A quantum dot of 24 unit cubes in three layers

Layer 1:
· · A · B ·
· C D E · ·
· · F G · ·

Layer 2:
· H I J K ·
L M N O P Q
R S · · · ·

Layer 3:
· · · T U ·
· V · W X ·
· · · · · ·

Layers are stacked along z, with x to the right and y up the page. Bound the lowest eigenvalue λ of the continuum −∇² in the union of A to X, with ψ = 0 on its surface. How much does λ rise when one cube is removed?

Bounds, including those on each rise, are rounded outwards (lower ones down, upper ones up). Gaps and rises come from the printed bounds.

Enlarging the dot lowers λ, so the enclosing 6×3×3 box gives λ ≥ π²(1/36 + 1/9 + 1/9) ≥ 2.467. The ball of the same volume 24, with a radius just under 1.7895, lies lower too (Faber–Krahn), so λ ≥ π²/1.7895² ≥ 3.082. Along a wall-to-wall chord of length ℓ, the kinetic energy is at least π²/ℓ² per unit probability. Summed over the axis-parallel chords through a point, 1/ℓ² is 1/36 + 1/9 + 1/9 = 1/4 in M; 1/36 + 1/9 + 1/4 = 7/18 in O; 1/16 + 1/9 + 1/4 = 61/144 in K; 1/9 + 1/9 + 1/4 = 17/36 in D and E; 1/36 + 1/4 + 1/4 = 19/36 in N and P; 1/16 + 1/4 + 1/4 = 9/16 in I and J; and no less in A, B, C, F, G, H, L, Q, R, S, T, U, V, W and X. So λ ≥ π²/4 ≥ 2.467.

A plane section, which costs at least its own lowest level (certified separately), can replace two of the chords. Each cube then pays for its section and for the chord normal to it.

normal | sections and their lower bounds | a cheapest cube | λ ≥
x | EGJOTW 4.66; ADFIN, BKPUX 4.69; CHMSV 6.55; LR 12.33; Q 19.73 | O: 4.66 + π²/36 | 4.93
y | CDELMNOPQVWX 3.04; ABHIJKTU 4.44; FG, RS 12.33 | D: 3.04 + π²/9 | 4.13
z | HIJKLMNOPQRS 2.89; ACDEFG 4.31; TUWX 4.93; B, V 19.73 | K: 2.89 + π²/9 | 3.98

The inscribed 2×2×2 box JKOPTUWX gives λ ≤ 3π²/4 ≤ 7.403. A better trial state mixes the normalized ground states of four boxes, each extended by zero: u₁ on JKOPTUWX (2×2×2, level 7.403), u₂ on HIJKMNOP (4×2×1, level 12.96), u₃ on CDEMNO (3×1×2, level 13.44) and u₄ on BKU (1×1×3, level 20.84). Where they overlap, (∫uᵢuⱼ, ∫∇uᵢ·∇uⱼ) is (0.360, 2.00) for u₁u₂; (0.0356, −0.124) for u₁u₃; (0.291, 1.77) for u₁u₄; (0.321, 1.79) for u₂u₃; (0.103, 0.432) for u₂u₄. These are rounded to the safe side, and ψ = 20u₁ + 2u₂ + u₃ + u₄ has ∫ψ² ≥ 449.56 and ∫|∇ψ|² ≤ 3282.048, so λ ≤ 7.301.

Hersch's method gives each shared face its own number p, and adds p∫ψ² over that face to the energy on one side and −p∫ψ² on the other, which changes nothing in total. Each cube then separates into intervals with these Robin coefficients at their ends (∞ at walls), and λ is at least the lowest cube's level. The table gives each interval's two coefficients and its ground state, with rounded constants and coordinates measured within the cube, and adds up the exact levels, each rounded down.

cube | x ends: ground state | y | z | level ≥
A | (∞, ∞): sin(πx) | (−1.4, ∞): sinh(1.14(1−y)) | (∞, −1.7): sinh(1.55z) | 9.86 − 1.31 − 2.42 = 6.13
B | (∞, ∞): sin(πx) | (∞, ∞): sin(πy) | (∞, −3.7): sinh(3.70z) | 9.86 + 9.86 − 13.66 = 6.06
C | (∞, −2): sinh(1.92x) | (∞, ∞): sin(πy) | (∞, −1): z | −3.67 + 9.86 = 6.19
D | (2, 0.4): sin(1.30x + 0.57) | (2.5, 1.4): cos(1.68y − 0.98) | (∞, −0.4): sin(1.26z) | 1.67 + 2.80 + 1.59 = 6.06
E | (−0.4, ∞): sin(1.26(1−x)) | (2.5, ∞): sin(2.38(1−y)) | (∞, −1.3): sinh(0.978z) | 1.59 + 5.66 − 0.96 = 6.29
F | (∞, 0): sin(πx/2) | (∞, −2.5): sinh(2.46y) | (∞, ∞): sin(πz) | 2.46 − 6.08 + 9.86 = 6.24
G | (0, ∞): cos(πx/2) | (∞, −2.5): sinh(2.46y) | (∞, ∞): sin(πz) | 2.46 − 6.08 + 9.86 = 6.24
H | (∞, −1.6): sinh(1.43x) | (−1.5, ∞): sinh(1.29(1−y)) | (∞, ∞): sin(πz) | −2.04 − 1.66 + 9.86 = 6.16
I | (1.6, −0.6): sin(0.173x + 0.11) | (−0.6, ∞): sin(1.05(1−y)) | (1.7, ∞): sin(2.22(1−z)) | 0.02 + 1.10 + 4.94 = 6.06
J | (0.6, 0.2): cos(0.848x − 0.62) | (−0.4, ∞): sin(1.26(1−y)) | (∞, 0.8): sin(1.96z) | 0.71 + 1.59 + 3.83 = 6.13
K | (−0.2, ∞): sin(1.43(1−x)) | (0, ∞): cos(πy/2) | (3.7, 0.1): sin(1.31z + 0.34) | 2.05 + 2.46 + 1.70 = 6.21
L | (∞, −2.8): sinh(2.78x) | (1.1, ∞): sin(2.06(1−y)) | (∞, ∞): sin(πz) | −7.72 + 4.24 + 9.86 = 6.38
M | (2.8, −0.6): sin(0.545x + 0.19) | (3, 1.5): sin(1.75y + 0.53) | (1, 3.7): sin(1.68(1−z) + 0.43) | 0.29 + 3.06 + 2.82 = 6.17
N | (0.6, −0.7): cosh(0.733x + 1.2) | (∞, 0.6): sin(1.88y) | (0.4, ∞): sin(1.79(1−z)) | −0.54 + 3.53 + 3.20 = 6.19
O | (0.7, 0.6): cos(1.08x − 0.57) | (∞, 0.4): sin(1.79y) | (1.3, 0.8): cos(1.32z − 0.78) | 1.16 + 3.20 + 1.74 = 6.10
P | (−0.6, 3.7): sin(0.653(1−x) + 0.17) | (∞, 0): sin(πy/2) | (∞, 0.4): sin(1.79z) | 0.42 + 2.46 + 3.20 = 6.08
Q | (−3.7, ∞): sinh(3.70(1−x)) | (∞, ∞): sin(πy) | (∞, ∞): sin(πz) | −13.66 + 9.86 + 9.86 = 6.06
R | (∞, −1.9): sinh(1.80x) | (∞, −1.1): sinh(0.553y) | (∞, ∞): sin(πz) | −3.24 − 0.31 + 9.86 = 6.31
S | (1.9, ∞): sin(2.27(1−x)) | (∞, −3): sinh(2.98y) | (∞, ∞): sin(πz) | 5.14 − 8.91 + 9.86 = 6.09
T | (∞, 0.4): sin(1.79x) | (0, ∞): cos(πy/2) | (−0.8, ∞): sin(0.759(1−z)) | 3.20 + 2.46 + 0.57 = 6.23
U | (−0.4, ∞): sin(1.26(1−x)) | (−0.1, ∞): sin(1.50(1−y)) | (−0.1, ∞): sin(1.50(1−z)) | 1.59 + 2.26 + 2.26 = 6.11
V | (∞, ∞): sin(πx) | (∞, ∞): sin(πy) | (−3.7, ∞): sinh(3.70(1−z)) | 9.86 + 9.86 − 13.66 = 6.06
W | (∞, 0.3): sin(1.74x) | (∞, 0): sin(πy/2) | (−0.8, ∞): sin(0.759(1−z)) | 3.03 + 2.46 + 0.57 = 6.06
X | (−0.3, ∞): sin(1.35(1−x)) | (∞, 0.1): sin(1.63y) | (−0.4, ∞): sin(1.26(1−z)) | 1.82 + 2.66 + 1.59 = 6.07

Hence λ ≥ 6.06, set by B, D, I, Q, V and W, which beats the planes' 4.93. Subdividing tightens this. Each row below uses the optimal p on its grid for the lower bound, and Rayleigh–Ritz with piecewise triquadratic functions for the upper one. Graded parts grow as 1:3:5 from both ends.

parts per side | numbers p | functions | lower | upper | gap/upper | time
1 | 35 | 73 | 6.15 | 6.98 | 12% | 10 ms
2 equal | 428 | 1003 | 6.46 | 6.88 | 6.1% | 70 ms
4 equal | 4016 | 10039 | 6.66 | 6.84 | 2.6% | 1.0 s
4 graded | 4016 | 10039 | 6.70 | 6.83 | 1.9% | 1.0 s
6 graded | 14220 | 36323 | 6.760 | 6.822 | 0.91% | 9.5 s

Removing a cube can only raise λ. The same method encloses the new level, here for seven of the cubes, favouring the well-occupied ones, beside the (uncertified) probability that each held before. Rises are measured from [6.760, 6.822].

removed | probability | lower | upper | rise
I | 2.0% | 7.031 | 7.102 | 3.0% to 5.1%
J | 15% | 8.50 | 8.84 | 24% to 31%
K, which cuts off B | 11% | 7.78 | 8.12 | 14% to 21%
O | 18% | 8.93 | 9.32 | 30% to 38%
P, which cuts off Q | 11% | 7.84 | 8.18 | 14% to 22%
T | 9.7% | 7.88 | 8.21 | 15% to 22%
U | 8.4% | 7.66 | 7.99 | 12% to 19%